Ising model on the honeycomb lattice, with J₁, J₂, J₃ and J₅

The infinite honeycomb lattice consists of the integer points (x, y) with x − y not divisible by 3, with metric R² = x² + xy + y². Each site has a spin σ = ±1, and H = Σ J σᵢσⱼ, counting each pair once, with couplings labelled by symmetry class.

class | R² | example | pairs per site
1 | 1 | (1,0) to (0,1) | 3/2
2 | 3 | (2,0) to (0,1) | 3
3 | 4 | (−1,0) to (1,0) | 3/2
5 | 9 | (−2,0) to (1,0) | 3

Bound the ground-state energy per site, E₀, for (J₁, J₂, J₃, J₅) = (2, −1, −1, 1), (−6, −1, 2, 1), (−12, 10, 3, −2), (6, 2, −1, −1), (3, 1, 1, 1), (−8, 6, −4, 1), (−5, 3, 3, −4) and (−4, 1, −1, 2).

With spatial averages C = ⟨σᵢσⱼ⟩, the energy per site is E = (3/2)J₁C₁ + 3J₂C₂ + (3/2)J₃C₃ + 3J₅C₅. An inequality that holds in every state of a small cluster can be averaged over all the cluster's symmetry images. That makes it a linear constraint on these moments in any configuration, periodic or not. Below, a, b, c, … are the values on a cluster's sites, in order, and brackets give the classes of their pairs. Each step adds a constraint that the last optimum violates, and minimizes E again. The steps were picked from a wider search, with the final certificate known.

For (2, −1, −1, 1), E = 3C₁ − 3C₂ − (3/2)C₃ + 3C₅. Term by term, E ≥ −21/2 at the moments (C₁, C₂, C₃, C₅) = (−1, 1, 1, −1).
On the triangle a (−1,0), b (2,0), c (0,1) [ac, bc in class 2; ab in 5], ⟨(a+b−c)²⟩ = 3 − 4C₂ + 2C₅ ≥ 1, as the sum is odd, so L₁ = 1 − 2C₂ + C₅ ≥ 0. It was −2 at the last optimum; now linear programming gives E ≥ −15/2 at (−1, 0, 1, −1).
On the right triangle a (−1,0), b (1,0), c (0,1) [bc in 1; ac in 2; ab in 3], (b+c−a)² ≥ 1 gives L₂ = 1 + C₁ − C₂ − C₃ ≥ 0. It was −1; now E ≥ −6 at (−1, 0, 0, −1).
On (0,1), (3,1), (0,4) [all pairs in class 5], (a+b+c)² ≥ 1 gives L₃ = 1 + 3C₅ ≥ 0. It was −2; now E ≥ −9/2 at (−1, 1/3, −1/3, −1/3).
On (1,0), (2,0), (0,1) [ab, ac in 1; bc in 2], (a+b+c)² ≥ 1 gives L₄ = 1 + 2C₁ + C₂ ≥ 0. It was −2/3; now E ≥ −4 at (−2/3, 1/3, 0, −1/3).
The certificate is E + 4 = (9/8)L₁ + (3/2)L₂ + (5/8)L₃ + (3/4)L₄, in which no term is negative. From above, a search of periodic cells suggests σ = −1 only where x − y ≡ 1, 4, 8, 11 mod 12 (8-site cell). Per cell 10 of 12, 8 of 24, 6 of 12 and 16 of 24 pairs are antiparallel, which matches the optimum, so E₀ = −4.
Relative to the ordering energy (a uniformly random configuration’s energy minus this one’s), 4, the gap went 163%, 88%, 50%, 13%, 0, and dropping one constraint reopens it to 38% (L₁), 38% (L₂), 31% (L₃) or 13% (L₄). For general couplings the multipliers are (3J₁ − 12J₂ + 9J₃)/8 on L₁, −3J₃/2 on L₂, (4J₂ + 8J₅ − J₁ − 3J₃)/8 on L₃ and (3J₁ + 3J₃)/4 on L₄. Varying J₃ alone, the proof holds for −2 ≤ J₃ ≤ 0. Below −2 the structure is beaten by σ = −1 only where x + y ≡ 0 mod 2 (4-site cell), with moments (−1/3, −1/3, 1, −1/3).

For (−6, −1, 2, 1), E = −9C₁ − 3C₂ + 3C₃ + 3C₅. With L₁ to L₄, E ≥ −14 at (1, 1/3, −1, −1/3).
On the sites of L₂, (a+b−c)² ≥ 1 gives L₅ = 1 − C₁ − C₂ + C₃ ≥ 0. It was −4/3; now E ≥ −10 at (1, 1/3, 1/3, −1/3).
On (−1,0), (1,0), (2,0) [bc in 1; ab in 3; ac in 5], (a−b+c)² ≥ 1 gives L₆ = 1 − C₁ − C₃ + C₅ ≥ 0. It was −2/3, but (1, −1/3, −1/3, −1/3) still reaches −10.
On the sites of L₄, (b+c−a)² ≥ 1 gives L₇ = 1 − 2C₁ + C₂ ≥ 0. It was −4/3; now E ≥ −8 at (2/3, 1/3, 0, −1/3).
The certificate is E + 8 = (1/2)L₃ + (9/2)L₅ + (3/2)L₆ + (3/2)L₇. Take σ = −1 only where x − y ≡ 1, 2, 4, 5 mod 12 (8-site cell). Per cell 2 of 12, 8 of 24, 6 of 12 and 16 of 24 pairs are antiparallel, which matches the optimum, so E₀ = −8.
Relative to the ordering energy, 8, the gap went 75%, 25%, 25%, 0, and dropping one constraint reopens it to 13% (L₃), 50% (L₅) or 25% (L₇). Dropping just L₆ costs nothing. As C₂ = 1/3 + (1/6)L₃ − (1/2)L₅ − (1/2)L₆ + (1/2)L₇, any configuration within ε of E₀ has 1/3 − (1/3)ε ≤ C₂ ≤ 1/3 + (1/3)ε.

For (−12, 10, 3, −2), E = −18C₁ + 30C₂ + (9/2)C₃ − 6C₅. With L₁ to L₇, E ≥ −81/2 at (0, −1, −1, 1).
On (2,0), (0,1), (1,2) [all pairs in class 2], (a+b+c)² ≥ 1 gives L₈ = 1 + 3C₂ ≥ 0. It was −2; now E ≥ −53/2 at (1/3, −1/3, −1, 1).
On the sites of L₆, (a+b−c)² ≥ 1 gives L₉ = 1 − C₁ + C₃ − C₅ ≥ 0. It was −4/3; now E ≥ −41/2 at (1/3, −1/3, 1/3, 1).
On a (1,0), b (2,0), c (0,1), d (2,1), e (0,2) [ab, ac, bd, ce in 1; ad, ae, bc, de in 2; be, cd in 3], ⟨(a−b−c+d+e)²⟩ = 5 − 8C₁ + 8C₂ − 4C₃ ≥ 1, so L₁₀ = 1 − 2C₁ + 2C₂ − C₃ ≥ 0. It was −2/3; now E ≥ −39/2 at (1/3, −1/3, −1/3, 1/3).
The certificate is E + 39/2 = (9/2)L₇ + (15/2)L₈ + 6L₉ + (3/2)L₁₀. Take σ = −1 only where y ≡ 0, 1 mod 4 (8-site cell). Per cell 4 of 12, 16 of 24, 8 of 12 and 8 of 24 pairs are antiparallel, which matches the optimum, so E₀ = −39/2.
Relative to the ordering energy, 39/2, the gap went 108%, 36%, 5.1%, 0, and dropping one constraint reopens it to 10% (L₇), 77% (L₈), 36% (L₉) or 5.1% (L₁₀). The simpler choice of σ = −1 only where x − y ≡ 1, 2 mod 6 (4-site cell) has moments (1/3, −1/3, −1, −1/3), so the certificate's nonzero term is L₁₀ = 2/3, and it lies (3/2)·(2/3) = 1 above the lower bound.

For (6, 2, −1, −1), E = 9C₁ + 6C₂ − (3/2)C₃ − 3C₅. With L₁ to L₁₀, E ≥ −19/2 at (−1/3, −1/3, 1, 1).
On the sites of L₆, (b+c−a)² ≥ 1 gives L₁₁ = 1 + C₁ − C₃ − C₅ ≥ 0. It was −4/3; now E ≥ −15/2 at (−1/3, −1/3, −1/3, 1).
On the sites of L₁₀, ⟨(a+b+c+d+e)²⟩ = 5 + 8C₁ + 8C₂ + 4C₃ ≥ 1, so L₁₂ = 1 + 2C₁ + 2C₂ + C₃ ≥ 0. It was −2/3; now E ≥ −13/2 at (−1/3, −1/3, 1/3, 1/3).
The certificate is E + 13/2 = (3/2)L₄ + (1/2)L₈ + 3L₁₁ + (3/2)L₁₂. Take σ = −1 only where 4x − y ≡ 1, 2, 4, 11 mod 12 (8-site cell). Per cell 8 of 12, 16 of 24, 4 of 12 and 8 of 24 pairs are antiparallel, which matches the optimum, so E₀ = −13/2.
Relative to the ordering energy, 13/2, the gap went 46%, 15%, 0, and dropping one constraint reopens it to 10% (L₄), 3.8% (L₈), 46% (L₁₁) or 15% (L₁₂). The simpler choice of σ = −1 only at (1,0), (0,1), (1,2), with periods (3,0), (0,3) (6-site √3×√3 cell) has moments (−1/9, −1/3, −1/9, 1), so the certificate's nonzero term is L₄ = 4/9, and it lies (3/2)·(4/9) = 2/3 above the lower bound.

For (3, 1, 1, 1), E = (9/2)C₁ + 3C₂ + (3/2)C₃ + 3C₅. With L₁ to L₁₂, E ≥ −7/2 at (−2/3, 1/3, −1/3, −1/3).
On the sites of L₆, (a+b+c)² ≥ 1 gives L₁₃ = 1 + C₁ + C₃ + C₅ ≥ 0. It was −1/3; now E ≥ −10/3 at (−5/9, 1/9, −1/9, −1/3).
The certificate is E + 10/3 = (5/6)L₃ + L₄ + L₁₂ + (1/2)L₁₃. Take σ = −1 only at (0,−1), (2,0), (−1,1), (0,1), (1,2), (1,3), with periods (3,−3), (3,3) (12-site cell). Per cell 14 of 18, 16 of 36, 10 of 18 and 24 of 36 pairs are antiparallel, which matches the optimum, so E₀ = −10/3.
Relative to the ordering energy, 10/3, the gap went 5.0%, 0, and dropping one constraint reopens it to 50% (L₃), 8.0% (L₄), 20% (L₁₂) or 5.0% (L₁₃). For general couplings the multipliers are (4J₂ + 6J₅ − J₁ − 2J₃)/6 on L₃, J₁ − J₂ − J₃ on L₄, (4J₂ + J₃ − J₁)/2 on L₁₂ and (J₁ − 4J₂ + 2J₃)/2 on L₁₃. Varying J₂ alone, the proof holds for 1/2 ≤ J₂ ≤ 5/4. Below 1/2 the structure is beaten by σ = −1 only where x − y ≡ 1, 4, 8, 11 mod 12 (8-site cell), with moments (−2/3, 1/3, 0, −1/3).

For (−8, 6, −4, 1), E = −12C₁ + 18C₂ − 6C₃ + 3C₅. With L₁ to L₁₃, E ≥ −9 at (1/3, −1/3, −1/3, −1/3).
The certificate is E + 9 = L₃ + 2L₈ + 6L₁₀. Take σ = −1 only where x + y ≡ 0 mod 2 (4-site cell). Per cell 4 of 6, 8 of 12, 0 of 6 and 8 of 12 pairs are antiparallel, and the moments are (−1/3, −1/3, 1, −1/3), so E₀ = −9.
Relative to the ordering energy, 9, dropping one constraint reopens the gap to 22% (L₃), 11% (L₈) or 67% (L₁₀). The simpler choice of σ = +1 everywhere has moments (1, 1, 1, 1), so the certificate's nonzero terms are L₃ = 4 and L₈ = 4, and it lies 4 + 2·4 = 12 above the lower bound.

For (−5, 3, 3, −4), E = −(15/2)C₁ + 9C₂ + (9/2)C₃ − 12C₅. With L₁ to L₁₃, E ≥ −46/3 at (1/9, −1/3, 1/9, 1).
The certificate is E + 46/3 = (7/3)L₈ + (11/2)L₉ + L₁₀ + (13/2)(1 − C₅). Take σ = +1 only where x + y ≡ 0 mod 3 (6-site √3×√3 cell). Per cell 4 of 9, 12 of 18, 4 of 9 and 0 of 18 pairs are antiparallel, which matches the optimum, so E₀ = −46/3.
Relative to the ordering energy, 46/3, dropping one constraint reopens the gap to 7.6% (L₈), 43% (L₉) or 4.3% (L₁₀). For general couplings the multipliers are (J₁ + 3J₂ + J₃)/3 on L₈, (2J₃ − J₁)/2 on L₉, (−J₁ − J₃)/2 on L₁₀ and (J₁ − 2J₃ − 6J₅)/2 on (1 − C₅). Varying J₅ alone, the proof holds for J₅ ≤ −11/6. Above −11/6 the structure is beaten by σ = −1 only where y ≡ 0, 1 mod 4 (8-site cell), with moments (1/3, −1/3, −1/3, 1/3).

For (−4, 1, −1, 2), E = −6C₁ + 3C₂ − (3/2)C₃ + 6C₅. With L₁ to L₁₃, E ≥ −31/6 at (5/9, 1/9, 1/9, −1/3).
The certificate is E + 31/6 = (5/3)L₃ + L₆ + 2L₇ + (1/2)L₁₀. Take σ = −1 only where x + y ≡ 0, 1, 2 mod 6 (12-site cell). Per cell 4 of 18, 16 of 36, 8 of 18 and 24 of 36 pairs are antiparallel, which matches the optimum, so E₀ = −31/6.
Relative to the ordering energy, 31/6, dropping one constraint reopens the gap to 65% (L₃), 6.5% (L₆), 10% (L₇) or 6.5% (L₁₀). As C₃ = 1/9 + (2/9)L₃ − (2/3)L₆ + (2/3)L₇ − (1/3)L₁₀, any configuration within ε of E₀ has 1/9 − (2/3)ε ≤ C₃ ≤ 1/9 + (1/3)ε.

The searches whose results were kept took 0.4 s.